Making a bootstrap see the offset charge of a loop of three Josephson junctions

Superconducting islands 1 and 2 and the ground, 0, are joined by the junctions 1–0, 1–2 (area 0.75, two pairs at a time) and 2–0. A junction of the default area, 1, has capacitance C and Josephson energy 1, in units of e²/2C. A further capacitance C joins 1–2. H = 4(n − g)ᵀc⁻¹(n − g) + V, where c is the capacitance matrix in units of C, nⱼ = −i ∂/∂φⱼ counts Cooper pairs, with no cut-off, the offset charges are g = (0.4, 0.25), and
  V = −cos φ₁ − cos φ₂ − 0.75 cos(2φ₁ − 2φ₂).
Bound the ground energy E₀.

Bounds, including those on the charging energy, ε and the shift, are rounded outwards (lower ones down, upper ones up). Gaps and percentages come from the printed numbers.

Here c = [2.75, −1.75; −1.75, 2.75], so the charging energy at g = 0 is (22n₁² + 28n₁n₂ + 22n₂²)/9. With the offsets it is (4400n₁² + 5600n₁n₂ + 4400n₂² − 4920n₁ − 4440n₂ + 1539)/1800. With uⱼ = exp(iφⱼ), n − g has the same commutators as n, so squares alone can't prove more than the ground energy at g = 0. But charges are integers, which makes each of these products P nonnegative:
  n₁(n₁ − 1), n₂(n₂ − 1), (n₁ + n₂)(n₁ + n₂ − 1), (n₁ − n₂)(n₁ − n₂ − 1)

Subtracting
  0.4n₁(n₁ − 1) + 0.5(n₁ + n₂)(n₁ + n₂ − 1)
leaves the charging energy (2780n₁² + 3800n₁n₂ + 3500n₂² − 3300n₁ − 3540n₂ + 1539)/1800, which is at least 0.2068 for all real n. Its offset can only raise the energy, so E₀ ≥ 0.2068 + min ε, where ε is the local energy of any exp F under (139n₁² + 190n₁n₂ + 175n₂²)/90 + V. Take
  F = 0.4 cos φ₁ + 0.31 cos φ₂ + 0.13 cos(2φ₁ − 2φ₂)
  ∂₁F = −0.4 sin φ₁ − 0.26 sin(2φ₁ − 2φ₂)
  ∂₂F = −0.31 sin φ₂ + 0.26 sin(2φ₁ − 2φ₂)
  ε = (−474399 − 688000 cos φ₁ − 715000 cos φ₂ + 222400 cos 2φ₁ + 235600 cos(φ₁ + φ₂) − 235600 cos(φ₁ − φ₂) + 168175 cos 2φ₂ − 128960 cos(2φ₁ − φ₂) − 91520 cos(φ₁ − 2φ₂) − 60400 cos(2φ₁ − 2φ₂) + 91520 cos(3φ₁ − 2φ₂) + 128960 cos(2φ₁ − 3φ₂) + 83824 cos(4φ₁ − 4φ₂))/1800000
A sum of squares proves ε ≥ −1.01, so E₀ ≥ −0.8032. With more harmonics,
  F = 0.5 cos φ₁ + 0.35 cos φ₂ − 0.01 cos 2φ₁ − 0.02 cos(φ₁ + φ₂) + 0.21 cos(φ₁ − φ₂) + 0.1 cos(2φ₁ − 2φ₂)
  ε = (−668731 − 462000 cos φ₁ − 620600 cos φ₂ + 239324 cos 2φ₁ + 134596 cos(φ₁ + φ₂) + 82268 cos(φ₁ − φ₂) + 214871 cos 2φ₂ − 27800 cos 3φ₁ − 60100 cos(2φ₁ + φ₂) − 6300 cos(2φ₁ − φ₂) − 37800 cos(φ₁ + 2φ₂) + 29600 cos(φ₁ − 2φ₂) + 556 cos 4φ₁ + 1872 cos(3φ₁ + φ₂) − 816 cos(3φ₁ − φ₂) + 2016 cos(2φ₁ + 2φ₂) − 303316 cos(2φ₁ − 2φ₂) − 2880 cos(φ₁ − 3φ₂) + 88000 cos(3φ₁ − 2φ₂) + 112000 cos(2φ₁ − 3φ₂) − 3520 cos(4φ₁ − 2φ₂) + 104160 cos(3φ₁ − 3φ₂) + 49600 cos(4φ₁ − 4φ₂))/1800000
Now ε ≥ −0.81, so E₀ ≥ −0.6032. On the charge states (0, 0), (0, 1), (1, −1), (1, 0), (1, 1),
  H = [0.855, −0.5, 0, −0.5, 0; −0.5, 1499/1800, 0, 0, −0.5; 0, 0, 4259/1800, −0.5, 0; −0.5, 0, −0.5, 1019/1800, −0.5; 0, −0.5, 0, −0.5, 3.655],
and the vector (0.86, 0.59, 0.21, 1, 0.21) gives E₀ ≤ −0.07.

Level L imposes ⟨O†O⟩ ≥ 0 on products of up to L of V's exponentials, or up to L − 1 and one charge, and ⟨O†PO⟩ ≥ 0 on products of up to L − 1. The duals are checked exactly. The gap is the distance to the best upper bound, relative to the shift E₀(g) − E₀(0) ≈ 0.215.

L | free moments | lower bound without P | with P | gap | seconds
1 | 23 | −0.86 | −0.81 | 2.7 | 0.03
2 | 138 | −0.4611 | −0.2712 | 0.16 | 0.8

A trial state with all |nⱼ| ≤ 15 gives E₀ ≤ −0.236. At g = 0, the last bound without P and a similar trial state put E₀(0) in [−0.4611, −0.4511], so the shift lies in [0.1799, 0.2251]. At level 2 the heaviest term with P is about 0.89 O†PO, with P = (n₁ + n₂)(n₁ + n₂ − 1) and O ≈ 1 − 0.1u₁ − 0.1u₂ − 0.1u₂⁻¹ − 0.1u₁⁻¹, rounded to tenths and without any smaller terms.

kept at level 2 (selected cases) | lower bound | part of the full gain
no P | −0.4611 | 0%
only ⟨P⟩ ≥ 0 | −0.4231 | 20.0%
only single islands' P | −0.3297 | 69.2%
only P = n₁(n₁ − 1) | −0.3594 | 53.6%
only P = n₂(n₂ − 1) | −0.4101 | 26.9%
only P = (n₁ + n₂)(n₁ + n₂ − 1) | −0.3621 | 52.1%
everything | −0.2712 | 100%

The last optimum without P has ⟨n⟩ = g, and its least ⟨P⟩ is ⟨n₁(n₁ − 1)⟩ = −0.11, which no integer charge allows.

As the first offset varies, with the products P shifted to follow it:

g₁ | E₀, from level 2 and a trial state
0 | [−0.388, −0.368]
0.2 | [−0.302, −0.282]
0.6 | [−0.344, −0.309]
0.8 | [−0.405, −0.384]